Which occupied and virtual blocks of T1 and T2 matter: 10 electrons in 8 orbitals of thioformamide with its N–C bond stretched to 2.25 Å

Thioformamide (CH₃NS, SMILES NC=S), with its N–C bond stretched from 1.34 to 2.25 Å. It lies in the xy plane. Bond lengths in Å: C–S 1.63; N–H5 1.01. We keep 10 electrons in 8 localized RHF/6-31G* orbitals, and freeze the other 22. Filled in the mean field: 1 = σ(N–H5), 2 = σ(N–C), 3 = pz(N), 4 = πz(C–S), 5 = p(S). Empty: 6 = πz*(C–S), 7 = σ*(N–C), 8 = σ*(N–H5).

H = Σ h_pq E_pq + ½ Σ (pq|rs)(E_pq E_rs − δ_qr E_ps), where E_pq = a_p†a_q + b_p†b_q, and a and b annihilate up and down electrons. Our bounds are for this finite model, defined by these rounded integrals, with h_pq = h_qp, (pq|rs) = (qp|rs) = (rs|pq) and all others zero. Repulsion integrals under 15 were replaced by their mean field. All energies are in millihartree.
h11 = −4065, h22 = −3533, h33 = −3592, h44 = −2741, h55 = −2650, h66 = −2673, h77 = −3236, h88 = −2858, h12 = −38, h15 = −3, h17 = −51, h18 = −480, h25 = 25, h27 = −364, h28 = 21, h34 = −17, h36 = 67, h46 = −167, h57 = 248, h78 = −19
(11|11) = 766, (11|22) = 409, (11|33) = 560, (11|44) = 156, (11|55) = 151, (11|66) = 184, (11|77) = 372, (11|88) = 676, (22|22) = 485, (22|33) = 437, (22|44) = 255, (22|55) = 223, (22|66) = 313, (22|77) = 467, (22|88) = 376, (33|33) = 632, (33|44) = 175, (33|55) = 168, (33|66) = 204, (33|77) = 400, (33|88) = 504, (44|44) = 410, (44|55) = 370, (44|66) = 398, (44|77) = 302, (44|88) = 150, (55|55) = 442, (55|66) = 332, (55|77) = 266, (55|88) = 146, (66|66) = 459, (66|77) = 374, (66|88) = 174, (77|77) = 498, (77|88) = 342, (88|88) = 667
(12|12) = 33, (13|13) = 62, (17|17) = 25, (18|18) = 159, (23|23) = 25, (27|27) = 161, (28|28) = 22, (37|37) = 17, (38|38) = 25, (45|45) = 18, (46|46) = 116, (57|57) = 38, (67|67) = 18, (78|78) = 17
(11|12) = −24, (11|18) = 72, (11|25) = −40, (11|27) = 152, (11|28) = 27, (11|36) = −44, (11|46) = 32, (11|57) = −59, (22|12) = 34, (22|17) = 25, (22|18) = 76, (22|27) = 40, (22|28) = −19, (22|46) = 74, (22|57) = −68, (33|18) = 129, (33|25) = −39, (33|27) = 155, (33|28) = −15, (33|36) = −50, (33|46) = 34, (33|57) = −61, (33|78) = −30, (44|25) = 26, (44|27) = −74, (44|36) = 20, (44|57) = 16, (55|18) = 15, (55|25) = 17, (55|27) = −47, (55|36) = 15, (55|46) = −57, (55|57) = 54, (66|18) = 18, (66|25) = 33, (66|27) = −106, (66|36) = 22, (66|46) = 68, (66|57) = −15, (77|12) = 28, (77|17) = 21, (77|18) = 79, (77|28) = −22, (77|46) = 87, (77|57) = −65, (88|12) = −32, (88|18) = 15, (88|25) = −36, (88|27) = 136, (88|28) = 28, (88|36) = −39, (88|46) = 28, (88|57) = −53, (88|78) = −16
(12|17) = 27, (12|18) = 25, (13|23) = 16, (13|38) = 32, (18|27) = 51, (18|28) = −29, (18|57) = −15, (18|78) = −17, (23|37) = 19, (25|27) = −42, (27|36) = −28, (27|46) = −40, (27|78) = −18, (28|78) = 16, (46|57) = −48

We want the energy E of the lowest singlet to within 3, using only some blocks of the three-index conditions. A block takes each factor from one class of the mean field's orbitals: occupied (o), {1,2,3,4,5}; virtual (v), {6,7,8}. The variational 2-RDM (two-electron reduced density matrix) lower bound, or bootstrap, is a semidefinite program. Its unknowns are the one- and two-body moments (expectation values), and it minimizes ⟨H⟩ under conditions that the true state meets. The moments that it finds, the minimizer, need not be those of any state. They can be taken real, and averaged over spin rotations and the changes of orbitals' signs that leave H unchanged. We start with the sum rules ⟨N⟩ = 10, ⟨E_pq N⟩ = 10⟨E_pq⟩ and ⟨S²⟩ = 0, and with ⟨O†O⟩ ≥ 0 for every O that removes two electrons (the P condition), adds two (Q) or moves one (G). At each step we try further conditions, shortlist them, and from that list keep the cheapest that meets the target, or else the cheapest that gains at least three quarters as much as the best. A new block can be a matrix of its own, or share one with other blocks, which adds the entries between them. If it joins the last matrix that we kept, we count only the rise in cost.

For orbital 1, say, α1 = a1†a1, β1 = b1†b1, α1′ = 1 − α1, n1 = E11, m1 = 2 − n1, S1 is its spin, and z1 and d1 project on zero and double occupation. A configuration lists the number of electrons in each orbital. The upper bound comes from a truncated configuration-interaction (CI) trial state, here multireference CISD (up to two electrons moved from 22222000, 20222020 or 22202200), at −19186.99. Its main configurations, with their weights rounded down, are 22222000 86.8%, 20222020 4.2%, 22202200 3.2%, 22122100 1.1%, 21122110 1.0%, 22211110 0.99%. We build several such states with the help of full CI, which is affordable here, and pick one with a small error. Full CI also guides the search, by showing how much is left to gain. Numbers are computed in floating point unless they are called proved. Proved bounds are rounded outwards. Unproved energies and gains can be off by 1 in their last digit, as we round them so that they add up. Working uses the printed numbers, an expectation value given without working uses the unrounded moments, and a 0 may be a small number rounded.

Step 1. P, Q and G give −19197.34, which leaves a gap of 10.35. We show a few of the moments, rounded, in units of 10⁻⁴. We mostly pick ones that differ a lot from the trial state's, or that a test below depends on.
moment | meaning | trial state | minimizer
m3 | holes in pz(N) | 246 | 721
m1n8 | holes in σ(N–H5) times electrons in σ*(N–H5) | 258 | 353
m2n8 | holes in σ(N–C) times electrons in σ*(N–H5) | 62 | 283
n7n8 | electrons in σ*(N–C) times electrons in σ*(N–H5) | 42 | 328
S3·S6 | spin correlation of pz(N) and πz*(C–S) | −172 | −494
E72 | an electron from σ(N–C) to σ*(N–C) | 105 | 540
E72E63 | electrons from σ(N–C) to σ*(N–C) and from pz(N) to πz*(C–S) | 1910 | 3137
Against the trial state, the minimizer changes the terms of H that move no electrons by +26.3. Among the others, it saves most on moving an electron from σ(N–C) to σ*(N–C) (−11.5), then two electrons from σ(N–C) and pz(N) to πz*(C–S) and σ*(N–C) (−6.9), then an electron from p(S) to σ*(N–C) (−5.2).
With K = n6 + n7 + n8 electrons excited, ⟨K(K − 1)⟩/⟨K⟩ would be 1 for double excitations alone. It is 1.07 in the trial state and 1.35 in the minimizer, whose excitations come in larger bunches.

To find the numbered tests, we scan thousands of simple three-index inequalities at the minimizer, and pick a few that it breaks, favouring short ones with a large estimated gain.

Erdahl's T1 condition is ⟨O†O + OO†⟩ ≥ 0 for any sum O of products of three annihilators. The three-body terms cancel.
(1) This tests the spins and occupations of σ(N–H5), σ(N–C) and σ*(N–H5) with the T1 operators u = a1a2b8 and v = b1a2a8, writing (u,v) for ⟨u†v + vu†⟩.
(u,u) = ⟨α1α2β8 + α1′α2′β8′⟩ = ⟨½ n8 + ¼ m1m2 − ¼ m1n8 − ¼ m2n8 + ⅓ S1·S2 − ⅓ S1·S8 − ⅓ S2·S8⟩ = ½(239) + ¼(66) − ¼(353) − ¼(283) + ⅓(−6) − ⅓(−19) − ⅓(8) ≈ −21.3, which is already impossible
(v,v) = ⟨β1α2α8 + β1′α2′α8′⟩ = ⟨½ n8 + ¼ m1m2 − ¼ m1n8 − ¼ m2n8 − ⅓ S1·S2 − ⅓ S1·S8 + ⅓ S2·S8⟩ = ½(239) + ¼(66) − ¼(353) − ¼(283) − ⅓(−6) − ⅓(−19) + ⅓(8) = −12, which is already impossible
(u,v) = ⟨−a1†b8†b1a8⟩ = ⟨⅔ S1·S8⟩ = ⅔(−19) ≈ −12.7
For O = u + v, (O,O) = −21.3 + (−12) + 2(−12.7) ≈ −59, which is impossible. The trial state gives 8.7.

T2 is like T1, but for products of a creator followed by two annihilators.
(2) This tests the spins and occupations of σ(N–H5), σ*(N–C) and σ*(N–H5) with the T2 operators u = b7†a1b8 and v = b7†b1a8.
(u,u) = ⟨α1β7′β8 + α1′β7β8′⟩ = ⟨½ n8 + ¼ m1n7 − ¼ m1n8 − ¼ n7n8 + ⅓ S1·S7 − ⅓ S1·S8 − ⅓ S7·S8⟩ = ½(239) + ¼(100) − ¼(353) − ¼(328) + ⅓(1) − ⅓(−19) − ⅓(−6) ≈ −17.1, which is already impossible
(v,v) = ⟨β1β7′α8 + β1′β7α8′⟩ = ⟨½ n8 + ¼ m1n7 − ¼ m1n8 − ¼ n7n8 − ⅓ S1·S7 − ⅓ S1·S8 + ⅓ S7·S8⟩ = ½(239) + ¼(100) − ¼(353) − ¼(328) − ⅓(1) − ⅓(−19) + ⅓(−6) = −21.75, which is already impossible
(u,v) = ⟨−a1†b8†b1a8⟩ = ⟨⅔ S1·S8⟩ = ⅔(−19) ≈ −12.7
For O = u + v, (O,O) = −17.1 + (−21.75) + 2(−12.7) ≈ −64, which is impossible. The trial state gives 19.1.

A condition's cost is its number of Lagrange multipliers: one for an equation or inequality, and r(r + 1)/2 for each spin block with r rows, which makes 6304 for P, Q and G. Its least eigenvalue is that of its matrix at the current minimizer, in the moments' units, with a row for each distinct product of operators. Its gain is the rise in the bound when we add it and solve again.
condition | cost | least eigenvalue | gain
T1 on ooo | 875 | 8649 | 0.00
T1 on oov | 3315 | −44 | 1.83
T1 on ovv | 1155 | −46 | 0.16
T1 on vvv | 37 | 8286 | 0.00
T2 on o†oo | 9150 | −1.4 | 0.00
T2 on o†ov | 14175 | −41 | 0.34
T2 on o†vv | 1155 | 8276 | 0.00
T2 on v†oo | 3315 | 8364 | 0.00
T2 on v†ov | 5130 | −48 | 1.10
T2 on v†vv | 423 | −15 | 0.04
We keep T1 on oov, and the gap falls to 8.52.

Step 2.
moment | meaning | trial state | minimizer
m3 | holes in pz(N) | 246 | 630
m4n6 | holes in πz(C–S) times electrons in πz*(C–S) | 1628 | 1787
n7n8 | electrons in σ*(N–C) times electrons in σ*(N–H5) | 42 | 269
S3·S6 | spin correlation of pz(N) and πz*(C–S) | −172 | −438
E72 | an electron from σ(N–C) to σ*(N–C) | 105 | 431
⟨K(K − 1)⟩/⟨K⟩ is 1.38, against 1.07 in the trial state.

T2′ extends T2 by letting each of its two squares add its own single annihilators, on any of the same orbitals, to O.
(3) This tests the amplitude for moving two electrons from σ(N–C) and σ*(N–C) to σ(N–H5) and σ*(N–H5) with the T2′ operators u = a7†a1a8, v = b1†a1b2 and w = β2′a1.
(u,u) = ⟨α1α7′α8 + α1′α7α8′⟩ = ⟨½ n8 + ¼ m1n7 − ¼ m1n8 − ¼ n7n8 − ⅓ S1·S7 + ⅓ S1·S8 − ⅓ S7·S8⟩ = ½(243) + ¼(133) − ¼(330) − ¼(269) − ⅓(4) + ⅓(−18) − ⅓(14) = −7, which is already impossible
(v,v) = ⟨α1β1′β2 + α1′β1β2′⟩ = ⟨½ m1 − z1 − ⅔ S1·S2⟩ = ½(178) − 73 − ⅔(0) = 16
(w,w) = ⟨α1β2′ + α1′β2′⟩ = ⟨½ m2⟩ = ½(1206) = 603
(u,v) = ⟨a8†b1†b2a7⟩ = ⟨⅓ E12E87 + ⅙ E82E17⟩ = ⅓(−39) + ⅙(−43) ≈ −20.2
(u,w) = ⟨−a8†a7β2′⟩ = ⟨−⅓ E87m2 + ⅙ E82E27⟩ = −⅓(204) + ⅙(38) ≈ −62
(v,w) = ⟨−b2†b1 + b2†b1α1′⟩ = ⟨−½ E21 + ½ E21m1⟩ = −½(28) + ½(35) = 3.5
For O = 9u + 5v + w, (O,O) = 81(−7) + 25(16) + 603 + 90(−20.2) + 18(−62) + 10(3.5) = −2463, which is impossible. The trial state gives 890.

(4) This tests the amplitude for moving a pair from πz*(C–S) to σ*(N–C) with the T1 operators u = a4a6b6 and v = a4a7b7.
(u,u) = ⟨α4α6β6 + α4′α6′β6′⟩ = ⟨½ m4 + d6 − ½ m4n6⟩ = ½(967) + 389 − ½(1787) = −21, which is already impossible
(v,v) = ⟨α4α7β7 + α4′α7′β7′⟩ = ⟨½ m4 + d7 − ½ m4n7⟩ = ½(967) + 504 − ½(346) = 814.5
(u,v) = ⟨a7†b7†b6a6⟩ = ⟨½ E76²⟩ = ½(−232) = −116
For O = 7u + v, (O,O) = 49(−21) + 814.5 + 14(−116) = −1838.5, which is impossible. The trial state gives 768.

From here on we list a block on its own only if its least eigenvalue is negative, and among the six lowest for single blocks. We try only a few shared matrices: up to five that add a block to the last matrix that we kept and, from step 3, up to two that pair new blocks of the other type, T1 or T2. Where there are more to choose from, we compare their least eigenvalues, and favour low ones. We solve with 12 conditions, and list 7.
condition | cost | least eigenvalue | gain
T1 on ovv | 1155 | −47 | 0.17
T2 on o†ov | 14175 | −27 | 0.29
T2 on v†ov | 5130 | −36 | 0.19
T2 on v†vv | 423 | −9.9 | 0.01
T1 on oov and ooo in one matrix | 4175 | −9.9 | 0.05
T1 on oov and ovv in one matrix | 4980 | −62 | 0.96
T1 on oov and vvv in one matrix | 667 | −11 | 0.25
We keep T1 on oov and ovv in one matrix, and the gap falls to 7.56.

Step 3.
moment | meaning | trial state | minimizer
m3 | holes in pz(N) | 246 | 531
m1n8 | holes in σ(N–H5) times electrons in σ*(N–H5) | 258 | 313
n7n8 | electrons in σ*(N–C) times electrons in σ*(N–H5) | 42 | 224
S3·S6 | spin correlation of pz(N) and πz*(C–S) | −172 | −371
E72 | an electron from σ(N–C) to σ*(N–C) | 105 | 356
⟨K(K − 1)⟩/⟨K⟩ is 1.32, against 1.07 in the trial state.

(5) This tests the amplitude for moving two electrons from σ(N–C) and σ*(N–C) to σ(N–H5) and σ*(N–H5) with the T2 operators u = a7†a1a8, v = b1†a1b2 and w = a5†a1a8.
(u,u) = ⟨α1α7′α8 + α1′α7α8′⟩ = ⟨½ n8 + ¼ m1n7 − ¼ m1n8 − ¼ n7n8 − ⅓ S1·S7 + ⅓ S1·S8 − ⅓ S7·S8⟩ = −1, which is already impossible
(v,v) = ⟨α1β1′β2 + α1′β1β2′⟩ = ⟨½ m1 − z1 − ⅔ S1·S2⟩ = 15
(w,w) = ⟨α1α5′α8 + α1′α5α8′⟩ = ⟨½ m1 − ¼ m1m5 − ¼ m1n8 + ¼ m5n8 − ⅓ S1·S5 + ⅓ S1·S8 − ⅓ S5·S8⟩ = 20
(u,v) = ⟨a8†b1†b2a7⟩ = ⟨⅓ E12E87 + ⅙ E82E17⟩ = −14
(u,w) = ⟨a7†a5α1′ − a7†a5α8⟩ = ⟨⅙ E75m1 − ⅙ E75n8 + ⅙ E71E15 + ⅙ E85E78⟩ = −9
(v,w) = ⟨a8†b1†b2a5⟩ = ⟨⅓ E12E85 + ⅙ E82E15⟩ = −6
For O = 2u + v + w, (O,O) = 4(−1) + 15 + 20 + 4(−14) + 4(−9) + 2(−6) = −73, which is impossible. The trial state gives 52.

(6) This tests the amplitude for moving an electron from σ*(N–C) to σ*(N–H5) with the T2′ operators u = E71a8, v = E78a1 and w = m2a1.
(u,u) = ⟨n8 + ½ m1n7 − ½ m1n8 − ½ n7n8 − 2 S1·S7⟩ = 2
(v,v) = ⟨n8 + ½ m1n7 − ½ m1n8 − ½ n7n8 − 2 S7·S8⟩ = 13
(w,w) = ⟨m2 + 2 z2⟩ = 2094
(u,v) = ⟨−½ n8 − ¼ m1n7 + ¼ m1n8 + ¼ n7n8 + S1·S7 − S1·S8 + S7·S8⟩ = 23
(u,w) = ⟨−½ E87m2⟩ = −91
(v,w) = ⟨E87m2⟩ = 182
For O = 7u − 7v + w, (O,O) = 49(2) + 49(13) + 2094 − 98(23) + 14(−91) − 14(182) = −3247, which is impossible. The trial state gives 2688.

We solve with 12 conditions, and list 6.
condition | cost | least eigenvalue | gain
T2 on o†ov | 14175 | −17 | 0.15
T2 on v†ov | 5130 | −21 | 0.08
T1 on oov, ovv and ooo in one matrix | 6125 | −44 | 0.91
T1 on oov, ovv and vvv in one matrix | 1042 | −9.0 | 0.15
T2 on o†vv and v†ov in one matrix | 11010 | −29 | 0.16
T2 on o†oo and v†ov in one matrix | 27780 | −29 | 0.36
We keep T1 on oov, ovv and ooo in one matrix, and the gap falls to 6.65.

Step 4.
moment | meaning | trial state | minimizer
m3 | holes in pz(N) | 246 | 542
m1n8 | holes in σ(N–H5) times electrons in σ*(N–H5) | 258 | 302
n7n8 | electrons in σ*(N–C) times electrons in σ*(N–H5) | 42 | 181
S3·S6 | spin correlation of pz(N) and πz*(C–S) | −172 | −368
E72 | an electron from σ(N–C) to σ*(N–C) | 105 | 344
Against the trial state, the minimizer changes the terms of H that move no electrons by +21.2. Among the others, it saves most on moving an electron from σ(N–C) to σ*(N–C) (−8.9), then two electrons from σ(N–C) and pz(N) to πz*(C–S) and σ*(N–C) (−4.4), then two electrons from πz(C–S) and p(S) to πz*(C–S) and σ*(N–C) (−3.4).
⟨K(K − 1)⟩/⟨K⟩ is 1.27, against 1.07 in the trial state.

(7) This tests the amplitude for moving an electron from p(S) to σ*(N–C) with the T2 operators u = a7†a1a8, v = a5†a1a8 and w = β7a1.
(u,u) = ⟨α1α7′α8 + α1′α7α8′⟩ = ⟨½ n8 + ¼ m1n7 − ¼ m1n8 − ¼ n7n8 − ⅓ S1·S7 + ⅓ S1·S8 − ⅓ S7·S8⟩ = ½(216) + ¼(99) − ¼(302) − ¼(181) − ⅓(8) + ⅓(−20) − ⅓(0) ≈ 2.7
(v,v) = ⟨α1α5′α8 + α1′α5α8′⟩ = ⟨½ m1 − ¼ m1m5 − ¼ m1n8 + ¼ m5n8 − ⅓ S1·S5 + ⅓ S1·S8 − ⅓ S5·S8⟩ = ½(166) − ¼(90) − ¼(302) + ¼(123) − ⅓(−9) + ⅓(−20) − ⅓(−7) ≈ 14.4
(w,w) = ⟨α1β7 + α1′β7⟩ = ⟨½ n7⟩ = ½(1492) = 746
(u,v) = ⟨a7†a5α1′ − a7†a5α8⟩ = ⟨⅙ E75m1 − ⅙ E75n8 + ⅙ E71E15 + ⅙ E85E78⟩ = ⅙(3) − ⅙(36) + ⅙(−4) + ⅙(−20) = −9.5
(u,w) = ⟨−a8†a7β7⟩ = ⟨−½ n7E87⟩ = −½(114) = −57
(v,w) = ⟨−a8†a5β7⟩ = ⟨−⅓ E85n7 − ⅙ E75E87⟩ = −⅓(−36) − ⅙(58) ≈ 2.3
For O = 12u + 6v + w, (O,O) = 144(2.7) + 36(14.4) + 746 + 144(−9.5) + 24(−57) + 12(2.3) ≈ −1055, which is impossible. The trial state gives 1392.

We solve with 10 conditions, and list 5.
condition | cost | least eigenvalue | gain
T2 on o†ov | 14175 | −9.8 | 0.06
T2 on v†ov | 5130 | −15 | 0.05
T1 on oov, ovv, ooo and vvv in one matrix | 1372 | −8.2 | 0.14
T2 on o†ov and v†ov in one matrix | 36180 | −21 | 0.30
T2 on o†ov and v†oo in one matrix | 30990 | −20 | 0.22
We keep T2 on o†ov and v†ov in one matrix, and the gap falls to 6.35.

Step 5.
moment | meaning | trial state | minimizer
m3 | holes in pz(N) | 246 | 526
n6 | electrons in πz*(C–S) | 1126 | 1455
S3·S6 | spin correlation of pz(N) and πz*(C–S) | −172 | −352
E72 | an electron from σ(N–C) to σ*(N–C) | 105 | 330
E72E63 | electrons from σ(N–C) to σ*(N–C) and from pz(N) to πz*(C–S) | 1910 | 2687
⟨K(K − 1)⟩/⟨K⟩ is 1.23, against 1.07 in the trial state.

We solve with 9 conditions, and list 4.
condition | cost | least eigenvalue | gain
T2 on o†ov, v†ov and o†oo in one matrix | 45150 | −16 | 0.48
T2 on o†ov, v†ov and o†vv in one matrix | 13755 | −9.6 | 0.14
T2 on o†ov, v†ov and v†oo in one matrix | 24915 | −17 | 0.55
T2 on o†ov, v†ov and v†vv in one matrix | 7983 | −7.9 | 0.18
We keep T2 on o†ov, v†ov and v†oo in one matrix, and the gap falls to 5.80.

Step 6.
moment | meaning | trial state | minimizer
m3 | holes in pz(N) | 246 | 519
n6 | electrons in πz*(C–S) | 1126 | 1446
S3·S6 | spin correlation of pz(N) and πz*(C–S) | −172 | −356
E72 | an electron from σ(N–C) to σ*(N–C) | 105 | 321
E72E63 | electrons from σ(N–C) to σ*(N–C) and from pz(N) to πz*(C–S) | 1910 | 2651

We solve with 7 conditions, and list 3.
condition | cost | least eigenvalue | gain
T2 on o†ov, v†ov, v†oo and o†oo in one matrix | 56025 | −22 | 1.03
T2 on o†ov, v†ov, v†oo and o†vv in one matrix | 17580 | −14 | 0.29
T2 on o†ov, v†ov, v†oo and v†vv in one matrix | 10278 | −18 | 0.76
We keep T2 on o†ov, v†ov, v†oo and o†oo in one matrix, and the gap falls to 4.77.

Step 7.
moment | meaning | trial state | minimizer
m3 | holes in pz(N) | 246 | 484
n6 | electrons in πz*(C–S) | 1126 | 1413
S3·S6 | spin correlation of pz(N) and πz*(C–S) | −172 | −335
E72 | an electron from σ(N–C) to σ*(N–C) | 105 | 313
E72E63 | electrons from σ(N–C) to σ*(N–C) and from pz(N) to πz*(C–S) | 1910 | 2494
Against the trial state, the minimizer changes the terms of H that move no electrons by +17.0. Among the others, it saves most on moving an electron from σ(N–C) to σ*(N–C) (−7.6), then two electrons from σ(N–C) and pz(N) to πz*(C–S) and σ*(N–C) (−3.3), then two electrons from πz(C–S) and p(S) to πz*(C–S) and σ*(N–C) (−2.9).

We solve with 5 conditions, and list 2.
condition | cost | least eigenvalue | gain
T2 on o†ov, v†ov, v†oo, o†oo and o†vv in one matrix | 23955 | −23 | 1.34
T2 on o†ov, v†ov, v†oo, o†oo and v†vv in one matrix | 14103 | −19 | 1.41
We keep T2 on o†ov, v†ov, v†oo, o†oo and v†vv in one matrix, and the gap falls to 3.36.

We stop here, at our limit of seven steps.

These seven additions cost 145643, and fall short of the target. Leaving out each matrix in turn would lose 0.05 and 3.29. For comparison, P, Q and G would leave 6.51 with all of T1 at a cost of 15792, or 2.68 with all of T2′ at a cost of 164856.

For the conditions that we kept, the Lagrange multipliers write H as a constant plus terms with nonnegative expectation values (a sum-of-squares certificate, too long to print). Rounding them and the trial state, checking in exact arithmetic and rounding the result outwards proves −19190.36 ≤ E ≤ −19186.99.
Evaluating the certificate in the trial state shows where the remaining gap is, rounded so as to add up: 0.48 in Q, 0.54 in G, 0.08 in T1 on oov, ovv and ooo in one matrix and 2.26 in T2 on o†ov, v†ov, v†oo, o†oo and v†vv in one matrix. The other condition has under 0.01. Full CI gives −19188.99, so 2.00 of the gap is the trial state's own error.